Quantum Max Cut on a tree with 7 vertices

On 7 qubits, hᵢⱼ = (1 − SWAPᵢⱼ)/2 projects on a singlet. Bound the top eigenvalue λ of Σ hᵢⱼ over the 6 edges 1–2, 2–3, 2–4, 2–5, 2–6, 6–7.

Bounds are rounded outwards (lower ones down, upper ones up). Percentages come from the printed bounds, and the share of λ that the matching achieves is rounded down.

Any state's score bounds λ from below. A maximum cut, {1,3,4,5,6} | {2,7}, takes every edge, and scores 6/2 as a product state. Singlets on the matching 2–5, 6–7 leave 1/4 on the other edges, and score 2 + 4/4 = 3.

From above, a star of d edges has Σh ≤ (d+1)/2, so the positive parts of 2⟨h⟩ − 1 form a fractional matching. Its dual, yᵢ + yⱼ ≥ 1 with y = 1 on {2,6} (0 elsewhere), gives λ ≤ (6 + 2)/2 = 4.

Squares of Hermitian operators are nonnegative, and expand by h² = h and {hᵢⱼ, hᵢₖ} = (hᵢⱼ + hᵢₖ − hⱼₖ)/2.
  (3 − (h₁₂ + h₂₃ + h₂₄ + h₂₅ + h₂₆))² = 9 − 3(h₁₂ + h₂₃ + h₂₄ + h₂₅ + h₂₆) − 0.5(h₁₃ + h₁₄ + h₁₅ + h₁₆ + h₃₄ + h₃₅ + h₃₆ + h₄₅ + h₄₆ + h₅₆), weight 1
  (8 − 3(h₁₂ + h₂₃ + h₂₄ + h₂₅) − h₂₆)² = 64 − 24(h₁₂ + h₂₃ + h₂₄ + h₂₅) − 9h₂₆ − 4.5(h₁₃ + h₁₄ + h₁₅ + h₃₄ + h₃₅ + h₄₅) − 1.5(h₁₆ + h₃₆ + h₄₆ + h₅₆), weight 8
  (7 − 3h₂₆ − 6h₆₇)² = 49 − 24h₂₆ − 39h₆₇ − 9h₂₇, weight 5
The weighted sum is ≥ 0, with constant 9 + 8×64 + 5×49 = 766. Dropping non-edges, each coefficient of −h should reach 195:
  1–2, 2–3, 2–4, 2–5: 3 + 8×24 = 195
  2–6: 3 + 8×9 + 5×24 = 195
  6–7: 5×39 = 195
So λ ≤ 766/195 < 3.9283.

Diagonalization certifies 3.84153 ≤ λ ≤ 3.84154. Measured from the lower end, the stars are 4.1% off and these squares 2.3%. At level k of a hierarchy, a semidefinite program finds the best sum of squares of degree-k polynomials in Paulis or swaps:
  Pauli level 1 (7 moments): λ ≤ 6.0001, 56% off
  swap level 1 (20 moments): λ ≤ 3.8462, 0.12% off
  Pauli level 2 (20 moments): λ ≤ 3.8435, 0.051% off
  swap level 2 (30 moments, 0.2 s): λ ≤ 3.84154, <0.001% off

Uncertified ⟨h⟩ at swap level 1 (in brackets, the top eigenstate), for one edge of each symmetry class: 0.61 (0.61) on 1–2, 0.45 (0.44) on 2–6, 0.95 (0.95) on 6–7.

Total spin 7/2 scores 0. For each lower total spin S, the top eigenvalue, and its bound from swap level 1 with ⟨hS²⟩ = S(S+1)⟨h⟩ imposed:
  S = 5/2, irrep [6,1], dimension 7 − 1 = 6: x/2 ≈ 3.026, where x³ − 9x² + 19x − 7 = 0; bound 3.026
  S = 3/2, irrep [5,2], dimension 21 − 7 = 14: x/2 ≈ 3.842, where x³ − 14x² + 54x − 42 = 0; bound 3.842
  S = 1/2, irrep [4,3], dimension 35 − 21 = 14: x/2 ≈ 3.355, where x³ − 13x² + 51x − 59 = 0; bound 3.360
Only S = 3/2 has a bound reaching λ.

By the printed squares alone, the matching achieves 3/3.9283 ≥ 76.3% of λ.